Ground state of 17 particles with the Yukawa repulsion exp(−r)/r in a 2D harmonic trap

17 identical classical particles move in 2 dimensions, each with the energy U = ρ²/2 at distance ρ from the centre. Each of the 136 pairs adds v = exp(−r)/r, with r the straight-line distance. Enclose the lowest energy E₀ over all configurations.

Bounds, including the cost of any other n, are rounded outwards (lower ones down, upper ones up). Gaps come from the printed bounds, and shares of the gap are rounded so that they add up.

The tangent in r² at r = 1.94 gives v ≥ 0.18296 − 0.028933r² (rounded outwards). As Σ_pairs r² ≤ 17 Σρ², each particle is left with U − 0.491861ρ² ≥ 0, and E₀ ≥ 24.8. A regular 17-gon at ρ = 1.65 has the distances 0.606, 1.192, 1.737, 2.223, 2.633, 2.954, 3.174, 3.286. Unrounded, they give v = 0.8993, 0.2547, 0.1013, 0.04870, 0.02728, 0.01765, 0.01318, 0.01138, with U = 1.36125, so E₀ ≤ 46.50.

The best of 600 numerical descents (2 mirror lines), with its particles grouped by ρ, and with distances and energies from the unrounded positions:
particles | ρ | azimuths φ (°) | nearest r | ΣU | Σv within
1 | 0 | – | 0.968 | 0 | 0
6 | 0.968 | 30 90 150 210 270 330 | 0.95 to 0.97 | 2.8127 | 3.2453
10 | 1.82 to 1.91 | 0 36 71 109 144 180 216 251 289 324 | 0.95 to 1.09 | 17.4345 | 3.5124
Pairs between rows add 2.3530 (1 with 2), 0.8294 (1 with 3), 7.5327 (2 with 3). The total, verified and rounded up, gives E₀ ≤ 37.720.

Let K(x, x′) = Σ_m K_m(ρ, ρ′) cos m(φ − φ′). If each K_m is a positive semidefinite form in a few functions of ρ, then Σ_ij K, with i = j included, is a sum of squares. Subtracting it and sharing the one-body terms among the pairs gives E₀ ≥ 136 min [v − 2K(x, x′) + W(x) + W(x′)] with W = [U − K(x, x)]/16. With functions adapted to the trial configuration above, a semidefinite program picks K at sampled positions, and the minimum is then bounded rigorously on small cells, and far out by the growth of U. Its dual, the relaxed optimum, is a pair distribution that no configuration need have. The table gives its (uncertified) particle count and mean ρ in zones cut midway between the rows above. Gaps are relative to 17a|v′(a)| = 13.2, with a = 0.965 the median nearest distance.
functions for m = 0, 1, … | relaxed optimum | lower bound | gap | seconds
3 2 1 1 | 0.07 at 0.19, 10.54 at 1.06, 6.39 at 1.82 | 32.37 | 41% | 4.1
4 2 2 2 1 1 | 2.03 at 0.33, 2.43 at 0.81, 12.54 at 1.68 | 34.90 | 21% | 4.2
5 4 3 3 2 2 1 1 1 1 | 0.36 at 0.09, 5 at 0.78, 11.64 at 1.76 | 37.290 | 3.3% | 5.6
7 5 5 4 4 4 3 3 2 2 2 1 1 1 | 1 at 0.01, 5.8 at 0.96, 10.2 at 1.85 | 37.681 | 0.30% | 7.3
9 8 7 7 6 6 5 5 4 4 4 3 3 2 2 2 1 1 1 | 1 at ≈0, 5.8 at 0.96, 10.2 at 1.86 | 37.692 | 0.21% | 19

A harmonic costs nothing on a thin ring where its own sum vanishes. On the trial's largest row, the unrounded angles give Σ_ij cos m(φ − φ′) = 0, 0.001, 0, 0.07, 0, 0.15, 0, 0.01, 0, 99.11, 0, 0.05, 0, 0.85 for m = 1 to 14. Of the best kernel's gap of 0.028 (with shares from unrounded values), 22% is the trial's Σ_ij K, led by m = 6 (7%), m = 4 (6%), m = 0 (5%) and m = 10 (3%). Passing from sampled positions to whole cells loses 47%, and the rest is pairs above the minimum.

The number n of particles with ρ < 1.375 is 7 in the trial and 6.8 in the best kernel's relaxed optimum. Once n is fixed, pairs with two, one or no particles there can have separate minima. For n = 7 a new kernel gives 21 × 0.28072 + 70 × 0.277629 + 45 × 0.274889 ≥ 37.699. One more kernel is made for n = 0 to 6 together and one for n = 8 to 17 together (77 s in all), and each n takes the best bound from any kernel, the earlier ones included:
n | E, at least
0 to 4 | 37.882
5 | 37.812
6 | 37.737
7 | 37.699
8 | 37.774
9 | 37.858
10 to 17 | 37.941
Every ground state thus has n = 7, and any other n costs at least 0.017 more. In all, 37.699 ≤ E₀ ≤ 37.720, a gap of 0.16% against the tangent's 98%.